Quantum bond vibrations in the anion of naphthalene, C₁₀H₈⁻

In a Su–Schrieffer–Heeger model without Coulomb terms, 11 π electrons in all, each of spin ½, move on 10 carbon atoms, bonded along 1–2–3–4–5–6–7–8–9–10–1, 4–9. The one-electron matrix h has −t on each of the 11 bonds, and each t is the coordinate of its own untruncated oscillator, with the potential (t − 1)²/κ and the quantum ω. In units of an unstrained bond's hopping, κ = 0.8 and ω = 0.1. Enclose the ground energy E, counted from the free oscillators' zero-point energy.

Bounds are rounded outwards (lower ones down, upper ones up), and both terms of a bond's energy are rounded so as to lower it. The tables' gaps come from the printed numbers.

At t = 1, det(x + h) = (x − 1)(x + 1)(x² − x − 1)(x² + x − 1)(x² − x − 3)(x² + x − 3). The occupied Hückel levels are −2.303, −1.618, −1.303, −1.000, −0.618, 0.618, the last singly, which before rounding give −13.065. A Lewis structure that doubles 1–10, 2–3, 4–9, 5–6, at t = 1.8, gives E ≤ −4·2.8 = −11.2.

At any geometry the electrons' energy is at least −tr|X| + μ, with X = h − μ, and tr|X| ≤ tr(A + XA⁻¹X)/2 for every matrix A > 0. That is quadratic in the t's, so H lies above a set of softened harmonic oscillators. For μ = 0 and a diagonal A, each atom adds −A/2. A bond gains −ct², with c the mean of 1/A on its two atoms, and its ground energy is −c/(1 − κc) + (ω/2)(√(1 − κc) − 1).
A = 2.3, as in McClelland's bound, gives E ≥ −10·1.15 − 11(0.6667 + 0.0097) = −18.9404. Better, take A = 2.2 on the eight atoms with two bonds and 2.6 on the two atoms with three bonds:
six bonds of type 2–2: c = 5/11, 1 − κc = 7/11, energy −0.7143 − 0.0102
four bonds of type 2–3: c = 60/143, 1 − κc = 95/143, energy −0.6316 − 0.0093
one bond of type 3–3: c = 5/13, 1 − κc = 9/13, energy −0.5556 − 0.0084
So E ≥ −(8·2.2 + 2·2.6)/2 − 6·0.7245 − 4·0.6409 − 1·0.564 = −18.8746.

From above, relaxing the bonds to t = 1 + κp, with p the bond order, moves the levels to −3.36, −2.45, −1.90, −1.50, −0.90, 0.90, at an elastic cost of 3.125. From the unrounded levels, that determinant gives E ≤ −16.189, and mixing in states with one phonon and one electron–hole pair gives E ≤ −16.237 (30 ms). The tables give upper minus lower bound relative to the upper bound's gain over Hückel, here 3.172. The choice A = |X|, with μ at the Fermi level, makes the inequality exact at one geometry, but here μ lies on the half-filled level, so |X| is singular. The first two rows are worked above, and the last bound is a separate certificate with a full matrix A.
A | E ≥ | gap
a number | −18.9404 | 85%
by number of bonds | −18.8746 | 83%
optimized (20 ms) | −16.601 | 11%

The optimized A leaves frequencies of 0.29, 0.33, 0.37, 0.45, 0.52, 0.56, 0.66, 0.72, 0.73, 0.75, 0.78 times ω. Against the determinant it loses 0.412, 41% of that in the potential's minimum and 59% in zero-point energy, while the phonon admixture gains 0.048. Uncertified:
bonds | relaxed t | mean t in the lower bound
1–2, 6–7 | 1.54 | 1.51
1–10, 2–3, 5–6, 7–8 | 1.49 | 1.50
3–4, 4–5, 8–9, 9–10 | 1.45 | 1.44
4–9 | 1.41 | 1.40

one change | range of relaxed t | E ≥, optimized A | E ≤ | gap
ω = 0.03 | as above | −16.417 | −16.204 | 6.8%
ω = 0.3 | as above | −17.021 | −16.315 | 22%
ω = 0.5 | as above | −17.375 | −16.380 | 30%
ω = 1 | as above | −18.141 | −16.507 | 47%
κ = 0.1 | 1.05 to 1.07 | −13.553 | −13.464 | 22%
κ = 0.2 | 1.10 to 1.13 | −13.999 | −13.861 | 17%
κ = 0.3 | 1.16 to 1.20 | −14.438 | −14.259 | 15%
κ = 1.2 | 1.61 to 1.82 | −18.331 | −17.814 | 11%
κ = 1.5 | 1.76 to 2.03 | −19.646 | −18.994 | 11%